A lower bound from an effective Hamiltonian: 6 electrons in 5 orbitals of dinitrogen trioxide with its O1–N2 bond stretched to 1.35 Å

Dinitrogen trioxide (N₂O₃, SMILES O=N[N+](=O)[O-], with its heavy atoms numbered from the left), with its O1–N2 bond stretched from 1.16 to 1.35 Å. Bond lengths in Å: N2–N3 1.65. We keep 6 electrons in 5 localized RHF/6-31G orbitals, and freeze the other 32. Filled in the mean field: 1 = σ(N2–N3), 2 = σ(O1–N2), 3 = π(O1–N2). Empty: 4 = σ*(O1–N2), 5 = σ*(N2–N3).
H = Σ h_pq E_pq + ½ Σ (pq|rs) (E_pq E_rs − δ_qr E_ps), where E_pq = a†_p↑ a_q↑ + a†_p↓ a_q↓. It is defined by these rounded integrals, in millihartree, with h_pq = h_qp and (pq|rs) = (qp|rs) = (rs|pq). Any others are small, and are set to zero.
h11 = −3151, h22 = −3886, h33 = −2978, h44 = −2806, h55 = −2495, h12 = −126, h14 = 61, h15 = −327, h24 = 81, h25 = −31, h45 = 28
(11|11) = 683, (11|22) = 417, (11|33) = 364, (11|44) = 416, (11|55) = 602, (22|22) = 802, (22|33) = 578, (22|44) = 732, (22|55) = 443, (33|33) = 538, (33|44) = 564, (33|55) = 380, (44|44) = 719, (44|55) = 448, (55|55) = 582
(12|12) = 16, (13|13) = 10, (14|14) = 15, (15|15) = 181, (23|23) = 48, (24|24) = 211, (25|25) = 19, (34|34) = 26, (35|35) = 9, (45|45) = 24
(11|12) = 22, (11|14) = 5, (11|15) = −52, (11|24) = −93, (11|25) = 30, (11|45) = −7, (22|12) = 10, (22|14) = −29, (22|15) = 117, (22|24) = 22, (22|25) = −4, (22|45) = −5, (33|12) = 3, (33|14) = −16, (33|15) = 84, (33|24) = 37, (33|25) = −5, (44|12) = 4, (44|14) = −19, (44|15) = 122, (44|24) = 16, (44|25) = −8, (44|45) = 5, (55|12) = 16, (55|14) = 6, (55|15) = −5, (55|24) = −98, (55|25) = 20, (55|45) = 3
(12|14) = −11, (12|15) = 13, (12|24) = −19, (12|25) = 15, (12|45) = −14, (13|23) = 5, (13|34) = −4, (13|35) = 8, (14|15) = −6, (14|24) = −12, (14|25) = −12, (14|45) = 17, (15|24) = −50, (15|25) = −3, (15|45) = 13, (23|34) = 3, (24|25) = −13, (24|45) = −15, (25|45) = −16

The aim is a lower bound on the lowest singlet level of one symmetry from a small matrix. The search is for the few configurations that have to be treated exactly. The exact low levels and their states were computed first, by diagonalization. No proof relies on them, but they were used to pose the problem, and help to choose the symmetry, where to start, which bounds to try or keep and when to stop. A ket such as |u220d⟩ is the normalized, spin-adapted configuration with those occupations n1, n2, …, where u and d are single electrons that raise and lower the running spin by ½ (Condon–Shortley phases, creators in orbital order). Numbers are shown rounded, so 0.00 need not be exactly zero, and bounds are rounded outwards. Any number whose inputs aren't all shown comes from unrounded values, and a list of the lowest or largest may stop within a tie.

Setting up
Every term of H conserves the parity of n3. E₁ ≤ E₂ ≤ … are the levels of H on the 30 singlet configurations of 6 electrons with n3 even.
Measure energies from ⟨22200|H|22200⟩ = 2h11 + 2h22 + 2h33 + (11|11) + (22|22) + (33|33) + 4(11|22) + 4(11|33) + 4(22|33) − 2(12|12) − 2(13|13) − 2(23|23) = −2·3151 − 2·3886 − 2·2978 + 683 + 802 + 538 + 4·417 + 4·364 + 4·578 − 2·16 − 2·10 − 2·48 = −12719. The mean field of |22200⟩, F_pq = h_pq + Σ_r n_r [(pq|rr) − ½(pr|rq)], has F11 = −932, F22 = −1158, F33 = −614, F44 = 366, F55 = 146, F12 = −93 and F45 = 23, with the rest at most 2 in size.
The lowest diagonal energies:
  |22200⟩ at 0
  ⟨u220d|H|u220d⟩ = F55 − F11 − (11|55) + 2(15|15) = 146 + 932 − 602 + 2·181 = 838 (σ(N2–N3) → σ*(N2–N3))
  ⟨220ud|H|220ud⟩ = F44 + F55 − 2F33 + (33|33) − 2(33|44) − 2(33|55) + (44|55) + (34|34) + (35|35) + (45|45) = 366 + 146 + 2·614 + 538 − 2·564 − 2·380 + 448 + 26 + 9 + 24 = 897 (π² → σ*(O1–N2) σ*(N2–N3))
  |2u20d⟩ at 899, |u22d0⟩ at 912

Round 1
Gershgorin's theorem, with positive weights w, comes from a square (w_g c_f ± w_f c_g)² in the amplitudes of each two coupled configurations. Outside a chosen model space, it puts H above the diagonal matrix G_f = H_ff − R_f/w_f, with R_f = Σ |H_fg| w_g over the others outside. If the model space has m configurations, then by min-max level m + 1 is at least the lowest row G_f.
Take |22200⟩ as the model space. To reach a target t, start at w = 1 and keep raising each weight to the first whole number above R_f/(H_ff − t).
Take the target t = 470, the best for the fold below of ten that were tried, each raised by bisection as far as limited weights allow. Five rows fall short, the worst needing 729/368 = 2.0 for |u220d⟩, 598/429 = 1.4 for |2u20d⟩ and 653/442 = 1.5 for |u22d0⟩. The weights settle at 3 for |u220d⟩ and |2u20d⟩; 2 for |220ud⟩, |u22d0⟩, |22020⟩, |22002⟩, |2u2d0⟩, |02202⟩, |ud202⟩ and |ud2ud⟩; 1 elsewhere. For example:
  |2u20d⟩: 899 − (137·2 to |ud202⟩ + 71·3 to |u220d⟩ + 471 to 16 others)/3 = 580
Solving numerically puts the best energy e for the fold below near −80. For comparison, first take e = 0.
Let i and j run over a model space, and on the span of the other configurations let H be at least a diagonal matrix with entries b_f > e. Completing the square in their amplitudes folds them into the effective Hamiltonian M_ij = H_ij − Σ_f H_if H_fj/(b_f − e) (Löwdin's partitioning). As H − e has no more negative eigenvalues than M − e, and M falls as e rises, level k is at least the lesser of e and M's k-th eigenvalue.
Fold into |22200⟩, with b_f = G_f and e = 0. The largest terms:
  |20220⟩: coupling 211; H_ff = 2063, b_f − e = 1268
  |uu2dd⟩: coupling −66; H_ff = 1873, b_f − e = 676
  |ud2ud⟩: coupling 62; H_ff = 1527, b_f − e = 918
  |02202⟩: coupling 181; H_ff = 1375, b_f − e = 847
Then:
  M11 = 0 − 181²/847 − 211²/1268 − 66²/676 − … = −86.73
So E₁ ≥ −86.8. As e falls from 0, M rises at the rate Σ H_1f²/(b_f − e)² = 0.090 at first, so the two meet below −87/1.09 = −79, rounded up.
Fold into |22200⟩, with b_f = G_f and e = −80. The largest terms:
  |20220⟩: coupling 211; H_ff = 2063, b_f − e = 1348
  |uu2dd⟩: coupling −66; H_ff = 1873, b_f − e = 756
  |ud2ud⟩: coupling 62; H_ff = 1527, b_f − e = 998
  |02202⟩: coupling 181; H_ff = 1375, b_f − e = 927
Then:
  M11 = 0 − 181²/927 − 211²/1348 − 66²/756 − … = −80.1
So E₁ ≥ −80.1.
A configuration with the coupling v to M's eigenvector costs the bound v²/(b_f − e), against a second-order estimate of v²/(H_ff − e). Moving it into the model space should save about the difference, but moving in a low configuration may instead raise every b_f.
Candidates:
  |2u20d⟩: H_ff = 899, v = 2.8, cost 0.012, estimate 0.008
  |20220⟩: H_ff = 2063, v = 211, cost 33, estimate 21
  |u220d⟩: H_ff = 838, v = 0, cost 0, estimate 0
  |uu2dd⟩: H_ff = 1873, v = −66, cost 5.7, estimate 2.2
  |02202⟩: H_ff = 1375, v = 181, cost 35, estimate 23
Moving in each pair, with a new scan of the targets for each, but keeping equal weights where they do nearly as well:
  |2u20d⟩ and |20220⟩, with t = 540: E₁ ≥ −64.98
  |2u20d⟩ and |u220d⟩, with equal weights: E₁ ≥ −81.27
  |2u20d⟩ and |uu2dd⟩, with equal weights: E₁ ≥ −73.67
  |2u20d⟩ and |02202⟩, with equal weights: E₁ ≥ −63.21
  |20220⟩ and |u220d⟩, with t = 710: E₁ ≥ −64.76
  |20220⟩ and |uu2dd⟩, with t = 610: E₁ ≥ −63.81
  |20220⟩ and |02202⟩, with t = 0.7 H_ff − 160: E₁ ≥ −53.04
  |u220d⟩ and |uu2dd⟩, with equal weights: E₁ ≥ −72.31
  |u220d⟩ and |02202⟩, with equal weights: E₁ ≥ −63.82
  |uu2dd⟩ and |02202⟩, with equal weights: E₁ ≥ −58.72

Round 2
Take |22200⟩, |20220⟩ and |02202⟩ as the model space.
Take the target t = 0.7 H_ff − 160. 10 rows fall short, the worst needing 663/411 = 1.6 for |u220d⟩, 809/501 = 1.6 for |22002⟩ and 945/618 = 1.5 for |ud2ud⟩. The weights settle at 30 for |22002⟩; 24 for |u220d⟩ and |2u0d2⟩; 23 for |u22d0⟩ and |ud2ud⟩; 21 for |2u20d⟩; 5 to 18 for 21 more. For example:
  |22002⟩: 1138 − (356.4·24 to |2u0d2⟩ + 211·16 to |20022⟩ + 2975 to 10 others)/30 = 641
Fold into |22200⟩, |20220⟩ and |02202⟩, with b_f = 0.7 H_ff − 160 and e = −53.04. The largest terms:
  |u220d⟩: couplings 0, 0, 66; H_ff = 838, b_f − e = 480
  |ud220⟩: couplings 17, −117, 0; H_ff = 1904, b_f − e = 1226
  |uu2dd⟩: couplings −66, −87, −87; H_ff = 1873, b_f − e = 1204
  |ud202⟩: couplings 4.2, 0, −113; H_ff = 1507, b_f − e = 948
  |00222⟩: couplings 0, 181, 211; H_ff = 3450, b_f − e = 2308
Then:
  M11 = 0 − 62²/962 − 66²/1204 − 26²/602 − … = −9.83
  M22 = 2063 − 181²/2308 − 117²/1226 − 87²/1204 − … = 2022.63
  M33 = 1375 − 211²/2308 − 113²/948 − 66²/480 − … = 1320.97
  M23 = 0 − 181·211/2308 − 87·87/1204 − 27·18/531 + … = −25.97
  M12 = 211 − 66·87/1204 − 26·48/602 + 17·117/1226 + … = 204.61
M's lower triangle:
  |22200⟩: −9.83
  |20220⟩: 204.61, 2022.63
  |02202⟩: 175.31, −25.97, 1320.965
Its eigenvalues are −53.03, 1343.67 and 2043.12. So E₁ ≥ −53.04.
The eigenvector for E₁ is (0.99, −0.10, −0.13). Candidates:
  |22020⟩: H_ff = 1013, v = 21, cost 0.73, estimate 0.41
  |2u20d⟩: H_ff = 899, v = 7.24, cost 0.10, estimate 0.055
  |u220d⟩: H_ff = 838, v = −8.5, cost 0.15, estimate 0.081
  |uu2dd⟩: H_ff = 1873, v = −45, cost 1.7, estimate 1.1
  |ud2ud⟩: H_ff = 1527, v = 56, cost 3.3, estimate 2.0
Moving in each pair, with a new scan of the targets for each, but keeping equal weights where they do nearly as well:
  |22020⟩ and |2u20d⟩, with t = 0.7 H_ff − 130: E₁ ≥ −52.48
  |22020⟩ and |u220d⟩, with t = 0.7 H_ff − 130: E₁ ≥ −52.50
  |22020⟩ and |uu2dd⟩, with equal weights: E₁ ≥ −51.47
  |22020⟩ and |ud2ud⟩, with equal weights: E₁ ≥ −50.28
  |2u20d⟩ and |u220d⟩, with t = 0.7 H_ff − 130: E₁ ≥ −52.68
  |2u20d⟩ and |uu2dd⟩, with equal weights: E₁ ≥ −51.39
  |2u20d⟩ and |ud2ud⟩, with t = 680: E₁ ≥ −50.09
  |u220d⟩ and |uu2dd⟩, with equal weights: E₁ ≥ −51.48
  |u220d⟩ and |ud2ud⟩, with equal weights: E₁ ≥ −50.30
  |uu2dd⟩ and |ud2ud⟩, with t = 550: E₁ ≥ −50.21

Round 3
Take |22200⟩, |20220⟩, |02202⟩, |2u20d⟩ and |ud2ud⟩ as the model space.
Take the target t = 680. Six rows fall short, the worst needing 584/158 = 3.7 for |u220d⟩, 500/217 = 2.3 for |220ud⟩ and 553/232 = 2.4 for |u22d0⟩. The weights settle at 6 for |u220d⟩; 5 for |220ud⟩ and |u22d0⟩; 4 for |22002⟩; 3 for |22020⟩ and |2u2d0⟩; 2 for |u20d2⟩, |022ud⟩, |ud220⟩ and |2u0d2⟩; 1 elsewhere. For example:
  |u220d⟩: 838 − (86·3 to |2u2d0⟩ + 211 to |u022d⟩ + 437 to 14 others)/6 = 687
Fold into |22200⟩, |20220⟩, |02202⟩, |2u20d⟩ and |ud2ud⟩, with b_f = G_f and e = −50.09. The largest terms:
  |202ud⟩: couplings −18, 35, 0, −137, −107; H_ff = 1982, b_f − e = 1250
  |u220d⟩: couplings 0, 0, 66, 71, 7.8; H_ff = 838, b_f − e = 737
  |uu2dd⟩: couplings −66, −87, −87, −2.4, −310; H_ff = 1873, b_f − e = 1556
  |ud202⟩: couplings 4.2, 0, −113, 137, 40; H_ff = 1507, b_f − e = 840
  |022ud⟩: couplings −8.5, 0, 48, 11, −124; H_ff = 1691, b_f − e = 1011
  |00222⟩: couplings 0, 181, 211, 0, 62; H_ff = 3450, b_f − e = 3120
Then:
  M11 = 0 − 66²/1556 − 26²/811 − 18²/1250 − … = −4.68
  M22 = 2063 − 181²/3120 − 117²/1324 − 87²/1556 − … = 2031.19
  M33 = 1375 − 113²/840 − 211²/3120 − 66²/737 − … = 1330.01
  M44 = 899 − 137²/840 − 137²/1250 − 71²/737 − … = 851.85
  M23 = 0 − 181·211/3120 − 87·87/1556 − 27·18/735 + … = −18.76
M's lower triangle:
  |22200⟩: −4.675
  |20220⟩: 207.42, 2031.19
  |02202⟩: 177.81, −18.76, 1330.01
  |2u20d⟩: −0.12, −19.19, −6.87, 851.85
  |ud2ud⟩: 45.95, 5.90, 9.19, −62.97, 1430.53
Its eigenvalues are −50.08, 844.82, 1350.49, 1441.04 and 2052.63. So E₁ ≥ −50.09.

A trial state for E₁
Let ψ be the normalized lowest state in a trial space of selected configurations, with the mean μ (an upper bound), the residual r = (H − μ)ψ and the variance σ² = |r|². Select |22200⟩, |20220⟩, |02202⟩, |2u20d⟩ and |ud2ud⟩. Then μ = −46.3 and σ² = 5750. Here ψ = 0.99|22200⟩ − 0.13|02202⟩ − 0.10|20220⟩ − 0.04|ud2ud⟩ − 0.01|2u20d⟩.
The largest |r| are 46 on |00222⟩, 34 on |uu2dd⟩ and 27 on |ud220⟩. Totals above each cut:
  above 30: two configurations, gain 1.2, share 58%
  above 20: four configurations, gain 2.0, share 78%
  above 10: nine configurations, gain 2.5, share 95%
  above 5: 14 configurations, gain 2.7, share 99.7%
Here the gains are second-order estimates, and the shares are parts of |r|². Add all above 10, which takes the trial space from five to 14 configurations. Then μ = −48.9 and σ² = 374.

Result
So E₁ lies in [−50.09, −48.9], a window of 1.19. Diagonalization gives E₁ = −49.170 and E₂ = 737 (computed).